The magnetization curve of a spin-½ Heisenberg strip with three sites, two pentagons and one hexagon per cell

Each cell n ∈ ℤ has spins aₙ, bₙ and cₙ of length ½ (ħ = 1), and

H = H₀ − h Sᶻ_total, with H₀ = Σₙ [aₙ·bₙ + aₙ·bₙ₊₁ + bₙ·cₙ₊₁ + cₙ·aₙ₊₂ + cₙ·cₙ₊₁].

Bound M, the ground state's Sᶻ per cell, for h ≥ 0.

Bounds on energies, M and h are rounded outwards (lower ones down, upper ones up). Widths come from the printed bounds.

Let e(h) be the ground-state energy per cell. At h = 2.1, the translates of

K = 0.5 a₂·b₂ + 0.5 a₃·b₃ + a₂·b₃ + b₂·c₃ + c₁·a₃ + 0.5 c₁·c₂ + 0.5 c₂·c₃ − 1.05 aᶻ₂ − 1.05 aᶻ₃ − 1.05 bᶻ₂ − 1.05 bᶻ₃ − 0.9 cᶻ₁ − 0.3 cᶻ₂ − 0.9 cᶻ₃

add up to H. The lowest sectors of K begin at −2.200 for total Sᶻ = −½ (35 states), −2.7094 for ½ (35), −2.700 for 3/2 (21) and −2.437 for 5/2 (7). So e(2.1) ≥ −2.710.

Below, L ≤ e comes in the same way from clusters of up to ten spins, with the best added operator that cancels between translates. These are separate certificates, which are not printed, and L(2.1) = −2.395 improves on the bound from K. A matrix-product state with ⟨H₀⟩ ≤ ε and magnetization m (both rounded safely) gives e ≤ U = ε − hm, rounded up. Reversing all spins shows that M ≥ 0 for h > 0. A ground state at h is a trial state at h′, so (h′ − h)M ≤ U(h) − L(h′), and the best h′ on each side gives the last column. A cluster certificate proves M = 1.5 for h > 3.281.

h | ε | m | U | L | proved M
0 | −1.4935 | 0 | −1.4935 | −1.695 | within ±0.37
0.3 | −1.4825 | 0.0678 | −1.5028 | −1.71 | 0 to 0.47
0.6 | −1.4392 | 0.1637 | −1.5374 | −1.756 | 0 to 0.57
0.9 | −1.3318 | 0.3043 | −1.6056 | −1.83 | 0 to 0.66
1.2 | −1.1471 | 0.5 | −1.7471 | −1.931 | 0.04 to 0.72
1.5 | −1.1471 | 0.5 | −1.8971 | −2.06 | 0.15 to 0.83
1.8 | −0.8497 | 0.6693 | −2.0544 | −2.21 | 0.24 to 1.01
2.1 | −0.192 | 1 | −2.292 | −2.395 | 0.40 to 1.17
2.4 | −0.0512 | 1.0614 | −2.5985 | −2.657 | 0.67 to 1.23
2.7 | 0.2069 | 1.1622 | −2.931 | −2.99 | 0.91 to 1.29
3 | 0.5114 | 1.2692 | −3.2962 | −3.342 | 1.06 to 1.35
3.3 | 1.25 | 1.5 | −3.7 | −3.7 | 1.5

The trial states stay at m ≈ 1/2 (1/3 of saturation) from h = 1.2 to 1.5, but with U − L up to 0.1839 there, M is held only loosely. The trial state at h = 1.2 has, averaged over n, ⟨aᶻₙ⟩ = 0.205, ⟨bᶻₙ⟩ = 0.205, ⟨cᶻₙ⟩ = 0.090, ⟨aₙ·bₙ⟩ = −0.137, ⟨aₙ·bₙ₊₁⟩ = −0.276, ⟨bₙ·cₙ₊₁⟩ = −0.237, ⟨cₙ·aₙ₊₂⟩ = −0.237 and ⟨cₙ·cₙ₊₁⟩ = −0.261.

At h = 1.5, the rows 0.6 and 2.1 give (−1.756 + 1.8971)/0.9 ≤ M ≤ (−1.8971 + 2.395)/0.6. That interval depends on the cluster (a run of sites in the order a₁, b₁, c₁, a₂, …) as follows. The row c₁…c₃ beats the −2.710 of K on the same cluster, because K has only simple weights and no other added operator.

best of up to three clusters of each length, by the sum of both L | L(0.6) | L(2.1) | M(1.5) | width, as a part of saturation | time
c₁…c₃ | −2.25001 | −2.566 | 0 to 1.12 | 75% | 0.2 s
b₁…c₃ | −2.25001 | −2.501 | 0 to 1.01 | 67% | 0.4 s
a₁…c₃ | −1.887 | −2.441 | 0.01 to 0.91 | 60% | 2 s
first table (up to 10 spins) | −1.756 | −2.395 | 0.15 to 0.83 | 45% | 13 s

The rounded table can't prove an exactly flat plateau, but it limits how wide one can be. A state of magnetization M has ⟨H₀⟩ ≥ L + hM for every row of the first table. To be a ground state it must lie at or below every trial energy, which is possible only between the fields listed here for chosen values of M.

M | ⟨H₀⟩ ≥ | lowest h | highest h
0 | −1.695 | 0 | (−1.1471 + 1.695)/0.5 ≤ 1.10
1/2 | −1.31 | (−1.31 + 1.4825)/(0.5 − 0.0678) ≥ 0.39 | (−0.192 + 1.31)/(1 − 0.5) ≤ 2.24
1 | −0.257 | (−0.257 + 0.8497)/(1 − 0.6693) ≥ 1.79 | (0.5114 + 0.257)/(1.2692 − 1) ≤ 2.86